Free energy of the spin-1 Ising antiferromagnet in a field on the kagome lattice with second neighbours

The infinite kagome lattice with second neighbours has sites A, B and C in each cell (x,y). The bonds are A–B, A–B(−1,0), A–B(0,−1), A–B(−1,1), A–C, A–C(−1,0), A–C(0,−1), A–C(1,−1), B–C, B–C(1,0), B–C(0,−1), B–C(1,−1) and their translates, where a bare letter means cell 0. Each site has a spin σ = +1, 0 or −1. The Boltzmann weight has a factor (7/8)^(σᵢσⱼ) for each bond and (5/2)^σᵢ for each site. Z sums these weights on a box of N sites with free boundaries. Bound p = lim (ln Z)/N, which is −βf per site.

Bounds are rounded outwards (lower ones down, upper ones up). Gaps and percentages come from the printed numbers.

Give the states +, 0, − independent probabilities (9/17, 5/17, 3/17) on every site. By Gibbs–Bogoliubov, p is at least any state's entropy plus its mean log weight, here 1.00274 + 0.49827 ln(7/8) + (6/17) ln(5/2), so p ≥ 1.2596.

Order the sites by y, then x, then letter, and write the weight as a product of one factor W per site, which depends on that site and on a few earlier ones, its shield. Summing over the last site turns its W into a number R(shield), and so on backwards, so each site multiplies Z by between min R and max R. Moving a positive factor from some sites in one W to their translates in another leaves p unchanged, and can make R more even. Each site is numbered 0, and its shield 1, 2, … is the first k of its list, but always includes those before the semicolon, with which it interacts.
A: C(−1,0), B(−1,0), C(1,−1), C(0,−1), B(0,−1); A(1,−1), C(2,−1)
B: A, C(1,−1), A(1,−1), C(0,−1); C(2,−1), B(−1,0), B(1,−1)
C: B, A, B(−1,0); C(−1,0), C(2,−1), C(1,−1), B(1,−1)

With nothing moved, only the sites that interact with site 0 matter.
A: W = (7/8)^(σ₀σ₁ + σ₀σ₂ + σ₀σ₃ + σ₀σ₄ + σ₀σ₅) · (5/2)^σ₀. The 243 sums run from R(+++++) = 1.282 + 1 + 0.780 = 3.062 to R(−−−−−) = 4.874 + 1 + 0.205 = 6.079.
B: W = (7/8)^(σ₀σ₁ + σ₀σ₂ + σ₀σ₃ + σ₀σ₄) · (5/2)^σ₀. The 81 sums run from R(++++) = 1.4655 + 1 + 0.6824 ≈ 3.148 to R(−−−−) = 4.265 + 1 + 0.234 = 5.499.
C: W = (7/8)^(σ₀σ₁ + σ₀σ₂ + σ₀σ₃) · (5/2)^σ₀. The 27 sums run from R(+++) = 1.675 + 1 + 0.597 = 3.272 to R(−−−) = 3.732 + 1 + 0.268 = 5.000.
Hence, rounding outwards, 3.062 × 3.147 × 3.271 ≤ e^(3p) ≤ 6.080 × 5.500 × 5.000, and 1.150 ≤ p ≤ 1.707.

At k = 3, move factors from 2 of A to 0 of B; 1 of A to 0 of C; 3 of A to 0 of C; 4 of A to 0 of C; 1 of B to 0 of A; 2 of B to 0 of C and 4 of B to 0 of C.
A: W = (7/8)^(σ₀σ₁ + σ₀σ₂ + σ₀σ₃ + σ₀σ₄ + σ₀σ₅) · (5/2)^σ₀ · (14/13)^(−σ₀ + σ₁ + σ₂ + σ₃ + σ₄). The 243 sums run from R(+−−−+) = 2.288 + 0.862 + 0.325 = 3.475 to R(++++−) = 2.092 + 1.345 + 0.865 = 4.302.
B: W = (7/8)^(σ₀σ₁ + σ₀σ₂ + σ₀σ₃ + σ₀σ₄) · (5/2)^σ₀ · (13/14)^(σ₀ − σ₁ − σ₂ − σ₄). The 81 sums run from R(0−+−) = 2.288 + 0.862 + 0.325 = 3.475 to R(−−−−) = 3.171 + 0.801 + 0.202 = 4.174.
C: W = (7/8)^(σ₀σ₁ + σ₀σ₂ + σ₀σ₃) · (5/2)^σ₀ · (13/14)^(5σ₀). The 27 sums run from R(+++) = 1.156 + 1 + 0.865 = 3.021 to R(−−−) = 2.576 + 1 + 0.388 = 3.964.
Hence, rounding outwards, 3.474 × 3.474 × 3.021 ≤ e^(3p) ≤ 4.302 × 4.174 × 3.965, and 1.198 ≤ p ≤ 1.422.

Next, arbitrary moved factors are optimized for each side separately, the lower one by a local search. The upper bound is then the Markov entropy decomposition, which replaces the entropy per site by that of a site given its shield. Gaps are relative to Δ = p − 1.0986, the gain over uniformly random states, which is 0.172 at the midpoint of the best bounds.
k | shield states | p ≥ | p ≤ | gap/Δ | time
3 | 351 | 1.262 | 1.282 | 12% | 0.5 s
4 | 405 | 1.264 | 1.278 | 8.1% | 0.5 s
5 | 729 | 1.264 | 1.278 | 8.1% | 0.6 s
6 | 2,187 | 1.2677 | 1.2732 | 3.2% | 4 s
7 | 6,561 | 1.2696 | 1.2712 | 0.93% | 43 s

Adding C(2,−1) for A, B(1,−1) for B and B(1,−1) for C at k = 7 divides the gap by 3.4, while adding C(2,−1) for B and C(2,−1) for C at k = 5 doesn't change it to the digits shown. The Bethe approximation, 1.2717, lies 0.29% of Δ above the best upper bound. At k = 4, the upper bound is 1.707 with nothing moved, 1.309 with one-site factors and 1.278 with pairs, as with all factors.

The local distribution that attains the k = 7 upper bound has, uncertified, ⟨σᵢσⱼ⟩ = 0.073 and ⟨σᵢ⟩ = 0.340, against 0.125 and 0.353 in the product state. With the weight (5/2)^(σᵢ) changed to w^(σᵢ), the bounds on p are these.
w | product state ≥ | k = 4 ≥ | k = 4 ≤
4/3 | 1.114 | 1.119 | 1.138
5/3 | 1.149 | 1.153 | 1.171
2 | 1.191 | 1.195 | 1.212
5/2 | 1.259 | 1.264 | 1.278
3 | 1.328 | 1.333 | 1.345
4 | 1.460 | 1.4646 | 1.4732
6 | 1.690 | 1.6936 | 1.6987